Bottom of the lowest band, from local energies, in a one-dimensional lattice without a centre of inversion

A particle in the infinite continuum has H = −∇² + V, where

V = −5 C₁ + 2.5 C₂
C₁ = sin 2x
C₂ = cos 3x

Here x is the position times the lattice's wave number b, and energies are in units of ħ²b²/2m. Bound the least energy E₀, which is measured from V's mean.

Bounds are rounded outwards (lower ones down, upper ones up). Percentages come from the printed numbers.

Term by term V ≥ −(5×1 + 2.5×1) = −7.5, and subdividing the cell proves V ≥ v = −7.15. To improve on E₀ ≥ −7.15, write H = (∇ + ∇S)†·(∇ + ∇S) + ε, with S real and periodic. Here ε = V + ∇²S − |∇S|² is the local energy of exp(−S). The first term is nonnegative and annihilates exp(−S), so min ε ≤ E₀ ≤ max ε (Barta).

Build S from C₁ and C₂. Each symmetrized wave C below has −∇²C = tC, so its coefficient in ∇Cᵢ·∇Cⱼ is that in CᵢCⱼ times (tᵢ + tⱼ − t)/2.

wave | t | size at most
C₁ | 4 | 1
C₂ | 9 | 1
C₃ = sin x | 1 | 1
C₄ = cos 4x | 16 | 1
C₅ = sin 5x | 25 | 1
C₆ = cos 6x | 36 | 1

C₁² = 1/2 − (1/2) C₄, so |∇C₁|² = 2 + 2 C₄
C₁C₂ = −(1/2) C₃ + (1/2) C₅, so ∇C₁·∇C₂ = −3 C₃ − 3 C₅
C₂² = 1/2 + (1/2) C₆, so |∇C₂|² = 9/2 − (9/2) C₆

For S = s₁C₁ + s₂C₂, ε has mean −2 s₁² − 4.5 s₂², and its terms include C₁ times −5 − 4 s₁ and C₂ times 2.5 − 9 s₂.

The coefficients −1.25 and 5/18 would make ∇²S cancel V. Tuned for a term-by-term estimate, S = −0.084 C₁ + 0.27 C₂ gives
ε = −0.342162 − 4.664 C₁ + 0.07 C₂ − 0.13608 C₃ − 0.014112 C₄ − 0.13608 C₅ + 0.32805 C₆.
The waves add up to at most 5.349 in size, so E₀ ≥ −5.70.

Tuned for the true minimum, S = −0.53 C₁ + 0.19 C₂ gives
ε = −0.72425 − 2.88 C₁ + 0.79 C₂ − 0.6042 C₃ − 0.5618 C₄ − 0.6042 C₅ + 0.16245 C₆.
Subdivision proves −3.76 ≤ ε ≤ 3.6 everywhere.

Since min ε is concave in S, it can be maximized numerically, and then proved by subdivision. The listed waves join S in order of their terms' sizes in the last ε above. The shortfall is measured from the upper end of −3.1220 ≤ E₀ ≤ −3.1219, which Ritz's method and a Schur complement give in 53 fully symmetric functions (the ground state is positive, so it has that symmetry).

waves in S | rounded coefficients of C₁, C₂ | E₀ ≥ | relative shortfall | time
C₁ and C₂ | −0.53, 0.19 | −3.76 | 20% | 24 ms
+ C₃, C₅ | −0.69, 0.22 | −3.34 | 7.0% | 23 ms
+ C₄, C₆ | −0.95, 0.075 | −3.23 | 3.5% | 34 ms
+ 6 more from the previous row's ε | −0.98, 0.13 | −3.165 | 1.4% | 59 ms
+ 12 more from the previous row's ε | −1.0, 0.15 | −3.147 | 0.80% | 0.1 s

The dual of the first row minimizes the energy over densities subject only to the uncertainty relation ⟨−∇²⟩ ≥ 4 ⟨C₁⟩²/⟨2 + 2 C₄⟩ and those for other mixtures of C₁ and C₂. These means are uncertified:

mean of | relaxed density | ground state
C₁ | 0.72 | 0.73
C₂ | −0.55 | −0.48
−∇² | 1.2 | 1.7

Second-order perturbation theory gives −5²×(1/2)/4 − 2.5²×(1/2)/9 ≈ −3.472, which is provably too low, by about 11% of |E₀|.